Spin-polarized electrons in the n = 0 Landau level at ν = 1/2 with Coulomb repulsion: bounds in the thermodynamic limit

Spin-polarized electrons are restricted to the n = 0 Landau level of the infinite plane, at filling ν = 1/2. In units of the magnetic length ℓ and e²/ℓ, the potential's Fourier transform is 2πf(q)/q with f = 1, the level's form factor is F(q) exp(−q²/4) with F = 1, and a uniform background cancels the q = 0 term. Bound e, the least energy per particle of a translation-invariant state.

Bounds are rounded outwards (lower ones down, upper ones up). Gaps come from the printed numbers.

A full level has the exchange energy −X, with X = ½∫ f F² exp(−q²/2) dq ≈ 0.62666 (rounded up), and uniform Hartree–Fock has e₀ = −νX ≈ −0.3133. Fourier components b_G of the local filling add Σ b_G² U(G)/(2ν), where U is the direct minus the exchange potential. These periodic states (the crystals are triangular), averaged over translations, bound e from above. Each shows its first shells with |b_G| > 0.002, with U at the unrounded G, and r collects the other shells and the rounding.
Stripes of wave number 1.55, G ≈ 1.55, 4.65, 7.75: e₀ + 1·[2·0.318²·(−0.557) + 2·0.106²·(−0.221) + 2·0.064²·(−0.130) + r] ≤ −0.432, with r ≈ −0.0006.
Electron crystal, G ≈ 1.90, 3.30, 5.04: e₀ + 1·[6·0.199²·(−0.530) + 6·0.043²·(−0.321) + 12·0.005²·(−0.203) + r] ≤ −0.4433, with r ≈ −0.0005.
Two-electron bubbles, G ≈ 1.35, 2.33, 2.69: e₀ + 1·[6·0.173²·(−0.538) + 6·0.045²·(−0.460) + 6·0.068²·(−0.400) + r] ≤ −0.435, with r ≈ −0.009.
Three-electron bubbles, G ≈ 1.10, 1.90, 2.20: e₀ + 1·[6·0.169²·(−0.451) + 6·0.053²·(−0.530) + 6·0.066²·(−0.483) + r] ≤ −0.421, with r ≈ −0.009.

The pair projector on relative angular momentum m has the Fourier transform 4π L_m(q²) exp(−q²/2), with Laguerre's L_m. A positive-definite interaction costs at least its Hartree energy less its self-energy, which for that projector is ν − (−1)^m per particle. Pairs with even m don't occur, so their energies can be changed freely, and the others can be lowered. So add any pair energies w_m with w_m ≤ 0 for odd m and P(q) = f F² + 2q Σ w_m L_m(q²) ≥ 0 for q ≥ 0. Then e ≥ −X − (1/2) Σ_even w_m + (3/2) Σ_odd w_m.
With w₀, …, w₂ = −0.265, 0, 0.016, Σ w_m L_m(x) = −0.249 − 0.032 x + 0.016 x²/2!, at x = q². An exact root count shows P ≥ 0, with a local minimum of 0.0039 at q ≈ 1.99. So e ≥ −0.62666 + (−1/2)·(−0.249) + (3/2)·0 ≥ −0.5022.
With w₀, …, w₈ = −0.29, 0, 0.0211, 0, 0.01, 0, −0.004, −0.0018, 0.0001, Σ w_m L_m(x) = −0.2646 − 0.0464 x − 0.0139 x²/2! + 0.0974 x³/3! − 0.106 x⁴/4! + 0.0562 x⁵/5! − 0.0138 x⁶/6! + 0.001 x⁷/7! + 0.0001 x⁸/8!, at x = q². An exact root count shows P ≥ 0, with local minima of 0.0016 at q ≈ 1.88, 0.0024 at q ≈ 2.43 and 29 at q ≈ 4.86. So e ≥ −0.62666 + (−1/2)·(−0.2628) + (3/2)·(−0.0018) ≥ −0.4980.

The table gives the best such bound, with w_m to six places, as more m are used, so its rows are separate certificates that can beat the more coarsely rounded working above. It also describes the dual optimum (uncertified): the rings where P = 0, which carry all its structure factor, and its pairs per particle in each channel, which would be 1 without correlations.
m ≤ | e ≥ | gap | first rings, q | pairs, m = 1, 3, … | time
0 | −0.6267 | 141% | – | – | 90 ms
2 | −0.5017 | 45% | 2.00 | 3×10⁻⁸ | 0.2 s
4 | −0.5017 | 45% | 2.00 | 2×10⁻⁶, 2.67 | 0.2 s
6 | −0.5017 | 45% | 2.00 | 2×10⁻⁶, 2.67, 1.07 | 0.2 s
8 | −0.4977 | 42% | 1.88, 2.43, 4.92 | 0.08, 2.33, 0.81, 0 | 90 ms
12 | −0.4974 | 42% | 1.87, 2.40, 4.83 | 0.08, 2.32, 0.79, 0 | 0.3 s
20 | −0.4974 | 42% | 1.87, 2.40, 4.82 | 0.08, 2.32, 0.79, 0 | 0.4 s
32 | −0.4974 | 42% | 1.86, 2.35, 4.81 | 0.08, 2.33, 0.75, 0.02 | 0.7 s
So −0.4974 ≤ e ≤ −0.4433, with the lower bound from the row m ≤ 12, whose own certificate isn't printed. Gaps are shares of e₀ − (−0.4433) = 0.13, and include the trial state's error.

Other fillings, with m ≤ 20:
ν | e ≥ | e ≤ | best state tried
1/6 | −0.3097 | −0.2985 | electron crystal
1/4 | −0.3728 | −0.3511 | electron crystal
1/3 | −0.4228 | −0.3884 | electron crystal
2/5 | −0.4559 | −0.4121 | electron crystal